Ising model on the A15 lattice, with J₁, J₂, J₃, J₅ and J₆

The infinite A15 lattice has sites (0,0,0), (2,2,2) of type A and (0,2,−1), (2,−1,0), (2,1,0), (0,2,1), (−1,0,2), (1,0,2) of type B, repeated with periods (4,0,0), (0,4,0) and (0,0,4), with metric R² = x² + y² + z². Each site has a spin σ = ±1, and H = Σ J σᵢσⱼ, counting each pair once, with couplings labelled by symmetry class.

class | R² | example | pairs per site
1 | 4 | (2,−1,0) to (2,1,0), B–B | 3/4
2 | 5 | (0,0,0) to (2,1,0), A–B | 3
3 | 6 | (2,1,0) to (0,2,1), B–B | 3
5 | 13 | (0,0,0) to (2,3,0), A–B | 3
6 | 14 | (−2,1,0) to (1,0,2), B–B | 6

Bound the ground-state energy per site, E₀, for (J₁, J₂, J₃, J₅, J₆) = (6, −1, −2, −5, 4), (5, −1, 5, 1, 1), (−5, 4, −2, −2, 1) and (5, −4, 1, −1, 1).

With spatial averages C = ⟨σᵢσⱼ⟩, the energy per site is E = (3/4)J₁C₁ + 3J₂C₂ + 3J₃C₃ + 3J₅C₅ + 6J₆C₆. An inequality that holds in every state of a small cluster can be averaged over all the cluster's symmetry images. That makes it a linear constraint on these moments in any configuration, periodic or not. Below, a, b, c, … are the values on a cluster's sites, in order, and brackets give the classes of their pairs. Each step adds a constraint that the last optimum violates, and minimizes E again. The steps were picked from a wider search, with the final certificate known.

For (6, −1, −2, −5, 4), E = (9/2)C₁ − 3C₂ − 6C₃ − 15C₅ + 24C₆. Term by term, E ≥ −105/2 at the moments (C₁, C₂, C₃, C₅, C₆) = (−1, 1, 1, 1, −1).
On the equilateral triangle a (0,2,−1), b (−2,−1,0), c (1,0,2) [all pairs in class 6], ⟨(a+b+c)²⟩ = 3 + 6C₆ ≥ 1, as the sum is odd, so L₁ = 1 + 3C₆ ≥ 0. It was −2 at the last optimum; now linear programming gives E ≥ −73/2 at (−1, 1, 1, 1, −1/3).
On the triangle a (0,0,0), b (2,3,0), c (3,0,2) [ab, ac in class 5; bc in 6], (b+c−a)² ≥ 1 gives L₂ = 1 − 2C₅ + C₆ ≥ 0. It was −4/3; now E ≥ −53/2 at (−1, 1, 1, 1/3, −1/3).
On (2,−1,0), (2,1,0), (1,0,2) [ab in 1; ac, bc in 3], (a+b−c)² ≥ 1 gives L₃ = 1 + C₁ − 2C₃ ≥ 0. It was −2; now E ≥ −41/2 at (−1, 1, 0, 1/3, −1/3).
On (0,0,0), (−2,1,0), (1,0,2) [ab, ac in 2; bc in 6], (b+c−a)² ≥ 1 gives L₄ = 1 − 2C₂ + C₆ ≥ 0. It was −4/3; now E ≥ −37/2 at (−1, 1/3, 0, 1/3, −1/3).
On (0,0,0), (2,1,0), (2,3,0) [bc in 1; ab in 2; ac in 5], (b+c−a)² ≥ 1 gives L₅ = 1 + C₁ − C₂ − C₅ ≥ 0. It was −2/3; now E ≥ −35/2 at (−1/3, 1/3, 1/3, 1/3, −1/3).
On a (0,0,0), b (2,1,0), c (2,3,0), d (3,0,2), e (0,2,3) [bc in 1; ab in 2; bd in 3; ac, ad, ae in 5; be, cd, ce, de in 6], ⟨(b+c+d+e−a)²⟩ = 5 + 2C₁ − 2C₂ + 2C₃ − 6C₅ + 8C₆ ≥ 1, so L₆ = 2 + C₁ − C₂ + C₃ − 3C₅ + 4C₆ ≥ 0. It was −2/3; now E ≥ −101/6 at (1/9, 1/3, 5/9, 1/3, −1/3).
On (−2,1,0), (0,2,1), (1,0,2) [ab, bc in 3; ac in 6], (a−b+c)² ≥ 1 gives L₇ = 1 − 2C₃ + C₆ ≥ 0. It was −4/9; now E ≥ −31/2 at (−1/3, −1/3, 1/3, 1/3, −1/3).
On a (2,−1,0), b (0,0,0), c (2,1,0), d (1,0,2), e (3,0,2) [ac, de in 1; ab, bc, bd in 2; ad, ae, cd, ce in 3; be in 5], ⟨(a+b+c−d−e)²⟩ = 5 + 4C₁ + 2C₂ − 8C₃ − 2C₅ ≥ 1, so L₈ = 2 + 2C₁ + C₂ − 4C₃ − C₅ ≥ 0. It was −2/3; now E ≥ −91/6 at (−1/9, −1/9, 1/3, 1/3, −1/3).
The certificate is E + 91/6 = (17/12)L₁ + 2L₂ + (7/2)L₆ + (15/4)L₇ + (1/2)L₈, in which no term is negative. From above, a search of periodic cells suggests σ = +1 only where 3x + 3y + 4z ≡ 0, 1, 3, 6, 9, 11, 12, 17, 18, 19 mod 24 (48-site cell). Per cell 20 of 36, 80 of 144, 48 of 144, 48 of 144 and 192 of 288 pairs are antiparallel, which matches the optimum, so E₀ = −91/6.
Relative to the ordering energy (a uniformly random configuration’s energy minus this one’s), 91/6, the gap went 246%, 141%, 75%, 35%, 22%, 15%, 11%, 2.2%, 0, and dropping one constraint reopens it to 8.8% (L₁), 15% (L₂), 15% (L₆), 11% (L₇) or 2.2% (L₈). As C₁ = −1/9 − (1/18)L₁ − (2/3)L₂ + (1/3)L₆ − (1/2)L₇ + (1/3)L₈, any configuration within ε of E₀ has −1/9 − (1/3)ε ≤ C₁ ≤ −1/9 + (2/3)ε.

For (5, −1, 5, 1, 1), E = (15/4)C₁ − 3C₂ + 15C₃ + 3C₅ + 6C₆. With L₁ to L₈, E ≥ −99/4 at (−1, 1/3, −1, −1, −1/3).
On (2,1,0), (0,2,1), (1,0,2) [all pairs in class 3], (a+b+c)² ≥ 1 gives L₉ = 1 + 3C₃ ≥ 0. It was −2; now E ≥ −59/4 at (−1, 1/3, −1/3, −1, −1/3).
On the sites of L₃, (a+b+c)² ≥ 1 gives L₁₀ = 1 + C₁ + 2C₃ ≥ 0. It was −2/3; now E ≥ −49/4 at (−1/3, 1/3, −1/3, −1, −1/3).
On the sites of L₂, (a+b+c)² ≥ 1 gives L₁₁ = 1 + 2C₅ + C₆ ≥ 0. It was −4/3; now E ≥ −41/4 at (−1/3, 1/3, −1/3, −1/3, −1/3).
On a (2,−1,0), b (2,1,0), c (0,2,1), d (1,0,2), e (3,0,2) [ab, de in 1; ad, ae, bc, bd, be, cd in 3; ac, ce in 6], ⟨(a+b+c+d+e)²⟩ = 5 + 4C₁ + 12C₃ + 4C₆ ≥ 1, so L₁₂ = 1 + C₁ + 3C₃ + C₆ ≥ 0. It was −2/3; now E ≥ −33/4 at (−1/3, 2/3, −1/3, −2/3, 1/3).
On a (2,−1,0), b (0,0,0), c (2,1,0), d (0,2,1), e (1,0,2) [ac in 1; ab, bc, bd, be in 2; ae, cd, ce, de in 3; ad in 6], ⟨(a−b+c+d+e)²⟩ = 5 + 2C₁ − 8C₂ + 8C₃ + 2C₆ ≥ 1, so L₁₃ = 2 + C₁ − 4C₂ + 4C₃ + C₆ ≥ 0. It was −2; now E ≥ −29/4 at (1/3, 1/6, −1/3, −1/3, −1/3).
On a (0,0,0), b (2,1,0), c (2,3,0), d (0,2,1), e (1,0,2), f (3,0,2), g (0,2,3) [bc, dg, ef in 1; ab, ad, ae in 2; bd, be, bf, cd, de, eg in 3; ac, af, ag in 5; bg, ce, cf, cg, df, fg in 6], ⟨(a+b+c+d+e+f+g)²⟩ = 7 + 6C₁ + 6C₂ + 12C₃ + 6C₅ + 12C₆ ≥ 1, so L₁₄ = 1 + C₁ + C₂ + 2C₃ + C₅ + 2C₆ ≥ 0. It was −1/6; now E ≥ −7 at (0, 1/6, −1/3, −1/2, 0).
The certificate is E + 7 = (11/8)L₉ + (3/4)L₁₁ + (9/8)L₁₂ + (9/8)L₁₃ + (3/2)L₁₄. Take σ = −1 only at (1,0,−2), (1,4,−2), (3,4,−2), (2,−1,0), (0,0,0), (2,1,0), (0,−2,1), (0,2,1), (2,−2,2), (2,2,2), (1,4,2), (0,−2,3), (0,2,3), (2,−1,4), (0,0,4), (2,1,4), with periods (4,0,0), (0,8,0), (0,0,8) (32-site cell). Per cell 12 of 24, 40 of 96, 64 of 96, 72 of 96 and 96 of 192 pairs are antiparallel, which matches the optimum, so E₀ = −7.
Relative to the ordering energy, 7, the gap went 254%, 111%, 75%, 46%, 18%, 3.6%, 0, and dropping one constraint reopens it to 18% (L₉), 5.2% (L₁₁), 1.5% (L₁₂), 18% (L₁₃) or 3.6% (L₁₄). The simpler choice of σ = −1 only at (0,0,−4), (1,0,−2), (3,0,−2), (0,0,0), (0,2,1), (1,0,2), (3,0,2), (2,2,2), (1,0,6), (3,0,6), (2,2,6), (0,2,7), with periods (4,0,0), (0,4,0), (0,0,12) (24-site cell) has moments (5/9, 1/9, −1/3, −1/3, −1/3), so the certificate's nonzero terms are L₁₂ = 2/9 and L₁₃ = 4/9, and it lies (9/8)·(2/9) + (9/8)·(4/9) = 3/4 above the lower bound.

For (−5, 4, −2, −2, 1), E = −(15/4)C₁ + 12C₂ − 6C₃ − 6C₅ + 6C₆. With L₁ to L₁₄, E ≥ −87/4 at (1, −1, 3/5, 3/5, 1/5).
On (0,0,0), (2,1,0), (3,0,2) [ab in 2; bc in 3; ac in 5], (a+b−c)² ≥ 1 gives L₁₅ = 1 + C₂ − C₃ − C₅ ≥ 0. It was −6/5; now E ≥ −71/4 at (1, −1, 1/3, −1/3, −1/3).
On the sites of L₄, (a+b+c)² ≥ 1 gives L₁₆ = 1 + 2C₂ + C₆ ≥ 0. It was −4/3; now E ≥ −55/4 at (1, −1/3, 1/3, 1/3, −1/3).
On the sites of L₅, (a+b−c)² ≥ 1 gives L₁₇ = 1 − C₁ + C₂ − C₅ ≥ 0. It was −2/3; now E ≥ −45/4 at (1/3, −1/3, 1/3, 1/3, −1/3).
On the sites of L₆, ⟨(c+d+e−a−b)²⟩ = 5 − 2C₁ + 2C₂ − 2C₃ − 6C₅ + 4C₆ ≥ 1, so L₁₈ = 2 − C₁ + C₂ − C₃ − 3C₅ + 2C₆ ≥ 0. It was −2/3; now E ≥ −309/28 at (3/7, −3/7, 3/7, 1/7, −1/7).
On a (0,2,−1), b (2,−1,0), c (0,0,0), d (2,1,0), e (2,3,0), f (0,2,1), g (1,0,2), k (2,2,2), add these lines, whose means follow the arrows:
  −(bd + de) → −2C₁
  ac + bc + cf + dk + gk → 5C₂
  −(ad + bg + ef + fg) → −4C₃
  −(ak + bk + ce) → −3C₅
  ab + bf + eg → 3C₆
Over 2⁸ states the least sum is −5, so L₁₉ = 5 − 2C₁ + 5C₂ − 4C₃ − 3C₅ + 3C₆ ≥ 0. It was −4/7; now E ≥ −453/44 at (3/11, −5/11, 3/11, 3/11, −1/11).
On a (0,0,0), b (2,1,0), c (2,3,0), d (0,2,1), e (3,0,2), f (0,2,3) [bc, df in 1; ab, ad in 2; bd, be, cd in 3; ac, ae, af in 5; bf, ce, cf, de, ef in 6], ⟨(2a+b−c+d−e−f)²⟩ = 9 − 4C₁ + 8C₂ − 2C₃ − 12C₅ + 2C₆ ≥ 1, so L₂₀ = 4 − 2C₁ + 4C₂ − C₃ − 6C₅ + C₆ ≥ 0. It was −4/11; now E ≥ −41/4 at (1/3, −1/2, 1/3, 1/6, 0).
The certificate is E + 41/4 = (3/8)L₁₅ + (7/4)L₁₆ + (3/4)L₁₇ + (11/8)L₁₉ + (1/8)L₂₀. Take σ = −1 only at (1,0,−2), (3,0,−2), (1,4,−2), (3,4,−2), (0,−2,−1), (0,2,−1), (0,0,0), (2,3,0), (2,5,0), (2,−2,2), (2,2,2), (0,0,4), (2,3,4), (2,5,4), (0,−2,5), (0,2,5), with periods (4,0,0), (0,8,0), (0,0,8) (32-site cell). Per cell 8 of 24, 72 of 96, 32 of 96, 40 of 96 and 96 of 192 pairs are antiparallel, which matches the optimum, so E₀ = −41/4.
Relative to the ordering energy, 41/4, the gap went 112%, 73%, 34%, 9.8%, 7.7%, 0.44%, 0, and dropping one constraint reopens it to 0.70% (L₁₅), 17% (L₁₆), 4.9% (L₁₇), 7.7% (L₁₉) or 0.44% (L₂₀). As C₅ = 1/6 + (1/8)L₁₅ + (1/6)L₁₆ + (1/2)L₁₇ + (1/24)L₁₉ − (7/24)L₂₀, any configuration within ε of E₀ has 1/6 − (7/3)ε ≤ C₅ ≤ 1/6 + (2/3)ε.

For (5, −4, 1, −1, 1), E = (15/4)C₁ − 12C₂ + 3C₃ − 3C₅ + 6C₆. With L₁ to L₂₀, E ≥ −33/4 at (−7/9, 1/3, 1/9, −1/9, −1/3).
On a (0,2,−1), b (2,−1,0), c (0,0,0), d (2,1,0), e (0,2,1), f (−1,0,2) [ae, bd in 1; ac, bc, cd, ce, cf in 2; ad, de, ef in 3; ab, af, be, bf, df in 6], ⟨(a+b−2c+d+e+f)²⟩ = 9 + 4C₁ − 20C₂ + 6C₃ + 10C₆ ≥ 1, so L₂₁ = 4 + 2C₁ − 10C₂ + 3C₃ + 5C₆ ≥ 0. It was −20/9; now E ≥ −183/28 at (−1/7, 3/7, 3/7, 3/7, −1/7).
On a cluster of 15 sites, optimized weights (not listed), checked on all 2¹⁵ states, give L₂₂ = 77 + 33C₁ − 159C₂ + 32C₃ − 19C₅ + 80C₆ ≥ 0. It was −12/7; now E ≥ −443/68 at (−7/51, 7/17, 5/17, 23/51, −5/51).
On the sites of L₂₀, ⟨(b+c+d+e+f−2a)²⟩ = 9 + 4C₁ − 8C₂ + 6C₃ − 12C₅ + 10C₆ ≥ 1, so L₂₃ = 4 + 2C₁ − 4C₂ + 3C₃ − 6C₅ + 5C₆ ≥ 0. It was −4/17; now E ≥ −363/56 at (−3/14, 11/28, 5/14, 11/28, −1/7).
On a (−1,0,−2), b (1,0,−2), c (0,−2,−1), d (0,2,−1), e (−2,−1,0), f (2,−1,0), g (0,0,0), k (−2,1,0), l (2,1,0), m (0,−2,1), o (0,2,1), p (−1,0,2), r (1,0,2), add:
  3(ab + cm + do + ek + fl + pr) → 18C₁
  −7(ag + bg + cg + dg + eg + fg + gk + gl + gm + go + gp + gr) → −84C₂
  ac + ad + ae + ak + bc + bd + bf + bl + ce + cf + dk + dl + em + ep + fm + fr + ko + kp + lo + lr + mp + mr + op + or → 24C₃
  2(af + al + am + ao + be + bk + bm + bo + ck + cl + cp + cr + de + df + dp + dr + eo + er + fo + fp + km + kr + lm + lp) → 48C₆
Over 2¹³ states the least sum is −34, so L₂₄ = 17 + 9C₁ − 42C₂ + 12C₃ + 24C₆ ≥ 0. It was −4/7; now E ≥ −155/24 at (−1/18, 17/36, 5/18, 17/36, 0).
The certificate is E + 155/24 = (43/32)L₅ + (31/96)L₂₁ + (1/32)L₂₂ + (17/96)L₂₃ + (1/24)L₂₄. Take σ = +1 only where y + z ≡ 1 mod 4 (8-site cell). Per cell 4 of 6, 8 of 24, 12 of 24, 8 of 24 and 24 of 48 pairs are antiparallel, and the moments are (−1/3, 1/3, 0, 1/3, 0), so −155/24 ≤ E₀ ≤ −25/4. The gap, (1/32)·(20/3) = 5/24, comes from L₂₂ = 20/3. The search did not close it.
Relative to the ordering energy, 25/4, the gap went 32%, 4.6%, 4.2%, 3.7%, 3.3%, and dropping one constraint widens it to 25% (L₅), 4.6% (L₂₁), 4.0% (L₂₂), 3.9% (L₂₃) or 3.7% (L₂₄).

The searches whose results were kept took 4 s.